Testing nine moments of three qubits

X, Y, Z are Pauli matrices. Does any state have these means?
  (a) ⟨Z₂⟩ = 0.2, ⟨X₁X₃⟩ = −0.4, ⟨Y₁Y₂⟩ = 0, ⟨Y₁Y₃⟩ = 0.4, ⟨Z₁Z₃⟩ = 0.8, ⟨X₁X₂Z₃⟩ = 0, ⟨X₁Z₂X₃⟩ = −0.4, ⟨Z₁X₂X₃⟩ = 0.4, ⟨Z₁Z₂Z₃⟩ = 0
  (b) ⟨Z₂⟩ = 0.3, ⟨X₁X₃⟩ = −0.4, ⟨Y₁Y₂⟩ = −0.2, ⟨Y₁Y₃⟩ = 0.3, ⟨Z₁Z₃⟩ = 0.8, ⟨X₁X₂Z₃⟩ = −0.3, ⟨X₁Z₂X₃⟩ = 0.3, ⟨Z₁X₂X₃⟩ = −0.5, ⟨Z₁Z₂Z₃⟩ = −0.2
  (c) ⟨Z₂⟩ = 0.2, ⟨X₁X₃⟩ = 0.3, ⟨Y₁Y₂⟩ = −0.6, ⟨Y₁Y₃⟩ = 0.2, ⟨Z₁Z₃⟩ = 0, ⟨X₁X₂Z₃⟩ = −0.6, ⟨X₁Z₂X₃⟩ = 0.7, ⟨Z₁X₂X₃⟩ = −0.6, ⟨Z₁Z₂Z₃⟩ = −0.9
  (d) ⟨Z₂⟩ = −0.7, ⟨X₁X₃⟩ = 0.8, ⟨Y₁Y₂⟩ = 0, ⟨Y₁Y₃⟩ = −0.1, ⟨Z₁Z₃⟩ = 0, ⟨X₁X₂Z₃⟩ = −0.1, ⟨X₁Z₂X₃⟩ = −0.2, ⟨Z₁X₂X₃⟩ = −0.4, ⟨Z₁Z₂Z₃⟩ = 0.5

(a) For A = x₁ + x₂·iY₁X₂ + x₃·Z₂ + x₄·X₁X₃ + x₅·Z₁Z₃ with real x, every state has ⟨A†A⟩ = xᵀMx ≥ 0. Here Mᵢⱼ is the real part of ⟨Oᵢ†Oⱼ⟩, for the operators O in A:
  M₁₁ = 1; M₁₂ = 0; M₁₃ = ⟨Z₂⟩; M₁₄ = ⟨X₁X₃⟩; M₁₅ = ⟨Z₁Z₃⟩
  M₂₂ = 1; M₂₃ = −⟨Y₁Y₂⟩; M₂₄ = −⟨Z₁X₂X₃⟩; M₂₅ = ⟨X₁X₂Z₃⟩
  M₃₃ = 1; M₃₄ = ⟨X₁Z₂X₃⟩; M₃₅ = ⟨Z₁Z₂Z₃⟩
  M₄₄ = 1; M₄₅ = −⟨Y₁Y₃⟩
  M₅₅ = 1
With the given numbers, M = [[1, 0, 0.2, −0.4, 0.8], [0, 1, 0, −0.4, 0], [0.2, 0, 1, −0.4, 0], [−0.4, −0.4, −0.4, 1, −0.4], [0.8, 0, 0, −0.4, 1]]. No principal 2 × 2 minor is negative. Completing squares,
  5xᵀMx = (1/5)(5x₂ − 2x₄)² + (1/5)(x₁ + 5x₃ − 2x₄)² + (1/5)(4x₁ − 2x₄ + 5x₅)² + (8/5)x₁² + (13/5)x₄².

No square has a negative coefficient, which proves nothing by itself. But the means are those of |↑↑↑⟩ − |↑↑↓⟩ − 2|↑↓↑⟩ − 2|↓↑↓⟩ (with Z = 1 on ↑), of squared norm 10.

(b) With the given numbers, M = [[1, 0, 0.3, −0.4, 0.8], [0, 1, 0.2, 0.5, −0.3], [0.3, 0.2, 1, 0.3, −0.2], [−0.4, 0.5, 0.3, 1, −0.3], [0.8, −0.3, −0.2, −0.3, 1]]. Completing squares,
  10xᵀMx = (1/10)(10x₁ + 3x₃ − 4x₄ + 8x₅)² + (1/10)(10x₂ + 2x₃ + 5x₄ − 3x₅)² + (1/270)(−38x₃ + 17x₄ + 27x₅)² + (1/9774)(181x₃ + 302x₄)² − (4074/905)x₄².

The squared forms are independent, so a negative coefficient makes xᵀMx negative for some x, and no state has these means. For example, A = 2 − iY₁X₂ − Z₂ + X₁X₃ − 2Z₁Z₃ demands 11 − 4⟨Z₂⟩ + 4⟨X₁X₃⟩ − 8⟨Z₁Z₃⟩ − 2⟨Y₁Y₂⟩ + 2⟨Z₁X₂X₃⟩ + 4⟨X₁X₂Z₃⟩ − 2⟨X₁Z₂X₃⟩ + 4⟨Z₁Z₂Z₃⟩ + 4⟨Y₁Y₃⟩ ≥ 0, but 11 − 4·0.3 + 4·(−0.4) − 8·0.8 − 2·(−0.2) + 2·(−0.5) + 4·(−0.3) − 2·0.3 + 4·(−0.2) + 4·0.3 = −0.2.

(c) With the given numbers, M = [[1, 0, 0.2, 0.3, 0], [0, 1, 0.6, 0.6, −0.6], [0.2, 0.6, 1, 0.7, −0.9], [0.3, 0.6, 0.7, 1, −0.2], [0, −0.6, −0.9, −0.2, 1]]. Completing squares,
  10xᵀMx = (1/10)(10x₁ + 2x₃ + 3x₄)² + (2/5)(5x₂ + 3x₃ + 3x₄ − 3x₅)² + (1/150)(30x₃ + 14x₄ − 27x₅)² + (1/3850)(206x₄ + 77x₅)² − (3155/462)x₄².

No state has these means: A = iY₁X₂ + 2Z₂ − X₁X₃ + 2Z₁Z₃ demands 10 − 4⟨Y₁Y₂⟩ + 2⟨Z₁X₂X₃⟩ + 4⟨X₁X₂Z₃⟩ − 4⟨X₁Z₂X₃⟩ + 8⟨Z₁Z₂Z₃⟩ + 4⟨Y₁Y₃⟩ ≥ 0, but 10 − 4·(−0.6) + 2·(−0.6) + 4·(−0.6) − 4·0.7 + 8·(−0.9) + 4·0.2 = −0.4.

(d) With the given numbers, M = [[1, 0, −0.7, 0.8, 0], [0, 1, 0, 0.4, −0.1], [−0.7, 0, 1, −0.2, 0.5], [0.8, 0.4, −0.2, 1, 0.1], [0, −0.1, 0.5, 0.1, 1]]. Completing squares,
  10xᵀMx = (1/10)(10x₁ − 7x₃ + 8x₄)² + (1/10)(10x₂ + 4x₄ − x₅)² + (1/50)(18x₃ + 10x₄ + 7x₅)² + (1/5575)(62x₃ + 223x₅)² − (923/446)x₃².

No state has these means: A = 3 + iY₁X₂ + 2Z₂ − 2X₁X₃ − Z₁Z₃ demands 19 + 12⟨Z₂⟩ − 12⟨X₁X₃⟩ − 6⟨Z₁Z₃⟩ − 4⟨Y₁Y₂⟩ + 4⟨Z₁X₂X₃⟩ − 2⟨X₁X₂Z₃⟩ − 8⟨X₁Z₂X₃⟩ − 4⟨Z₁Z₂Z₃⟩ − 4⟨Y₁Y₃⟩ ≥ 0, but 19 + 12·(−0.7) − 12·0.8 + 4·(−0.4) − 2·(−0.1) − 8·(−0.2) − 4·0.5 − 4·(−0.1) = −0.4.